Is the ground state in a magnetic field rotationally symmetric?

(a) A particle in the plane has H = −∇² − BL + B²r²/4 + v, with L its angular momentum, B = 4 and v = r⁴/4 − r². Let E(m) be its lowest energy with L = m. Without a field the ground state has m = 0. Prove or refute that it still has.
(b) As in (a), with v = r⁴/4 − 2r².
(c) As in (a), with v = r⁴/4 − 8r².

Bounds are rounded outwards (lower ones down, upper ones up). Differences and percentages come from the rounded numbers as printed.

(a) For ψ = rᵐe^(imθ)f(r) with m ≥ 0, f is a radial function in 2m + 2 dimensions with V = v + B²r²/4 − mB, and E(−m) = E(m) + 2mB.

For m = 3, V = r⁴/4 + 3r² − 12. The state f = e^(−ar²/2) has ⟨rⁿ⁺²⟩/⟨rⁿ⟩ = (n + 8)/(2a), and kinetic energy 4a. So ⟨H⟩ = 4a + 5/a² + 12/a − 12, which has a minimum near a = 2.05, and a = 2 gives E(3) ≤ 8 + 5/4 + 6 − 12 = 13/4 = 3.25.

For m = 0, V = r⁴/4 + 3r². For real W(r), integrating ‖ψ′ + Wψ‖² by parts gives H = A†A + U, with A = d/dr + W and U = V + div W − W², where div W = W′ + W/r (it is enough to treat ψ that vanish near r = 0). As A†A ≥ 0, E(0) ≥ inf U, and a number lies under U if the difference can be written with no negative term. With W = ar, U = r⁴/4 + (3 − a²)r² + 2a, and inf U is largest near a = 1.81. For W = 9r/5,
  div W = 18/5 and W² = 81r²/25
  U = r⁴/4 − 6r²/25 + 18/5
  U − 177/50 = r⁴/4 − 6r²/25 + 3/50 = (6/25)(r² − 1/2)² + r⁴/100 ≥ 0
so E(0) ≥ 177/50 = 3.54.

So the claim is false. Uncertified, the levels for m = 0 to 5 are 3.616, 3.368, 3.245, 3.236, 3.333 and 3.531. The proved E(0) − E(3) ≥ 3.54 − 3.25 = 0.29 is 76% of the numerical difference.

(b) For m = 5, V = r⁴/4 + 2r² − 20. Take f = φ = e^(−r²), so that f′/φ = −2r. Averaging over the normalized φ², ⟨rⁿ⁺²⟩/⟨rⁿ⟩ = (n + 12)/4, so ⟨r²⟩ = 3 and ⟨r⁴⟩ = 21/2. Then
  kinetic = ⟨4r²⟩ = 12
  potential = ⟨r⁴/4 + 2r² − 20⟩ = 21/8 + 6 − 20 = −91/8
and E(5) ≤ 12 − 91/8 = 5/8 < 0.63.

For m = 0, V = r⁴/4 + 2r². With W = ar, U = r⁴/4 + (2 − a²)r² + 2a, and inf U is largest near a = 1.53. For W = 3r/2,
  div W = 3 and W² = 9r²/4
  U = r⁴/4 − r²/4 + 3
  U − 47/16 = r⁴/4 − r²/4 + 1/16 = (1/4)(r² − 1/2)² ≥ 0
so E(0) ≥ 47/16 > 2.93.

So the claim is false. Uncertified, the levels for m = 0 to 5 are 3.043, 2.266, 1.648, 1.171, 0.824 and 0.595. The proved E(0) − E(5) ≥ 2.93 − 0.63 = 2.3 is 94% of the numerical difference.

(c) For m = 5, V = r⁴/4 − 4r² − 20. Take f = φ = r⁷ e^(−3r²/4), so that f′/φ = 7/r − 3r/2. Averaging over the normalized φ², ⟨rⁿ⁺²⟩/⟨rⁿ⟩ = (n + 26)/3, so ⟨1/r²⟩ = 1/8, ⟨r²⟩ = 26/3 and ⟨r⁴⟩ = 728/9. Then
  kinetic = ⟨9r²/4 − 21 + 49/r²⟩ = 39/2 − 21 + 49/8 = 37/8
  potential = ⟨r⁴/4 − 4r² − 20⟩ = 182/9 − 104/3 − 20 = −310/9
and E(5) ≤ 37/8 − 310/9 = −2147/72 < −29.81.

For m = 0, V = r⁴/4 − 4r². With W = ar², U = (1/4 − a²)r⁴ − 4r² + 3ar, and inf U is largest near a = 0.0656. For W = r²/6,
  div W = r/2 and W² = r⁴/36
  U = 2r⁴/9 − 4r² + r/2
  U + 133/8 = 2r⁴/9 − 4r² + r/2 + 133/8 = r(r − 3)²(2r/9 + 4/3) + 2(r − 23/8)² + 3/32 ≥ 0
so E(0) ≥ −133/8 > −16.63.

So the claim is false. Uncertified, the levels for m = 0 to 5 are −13.274, −17.128, −20.695, −23.995, −27.048 and −29.877. The proved E(0) − E(5) ≥ −16.63 + 29.81 = 13.18 is 79% of the numerical difference.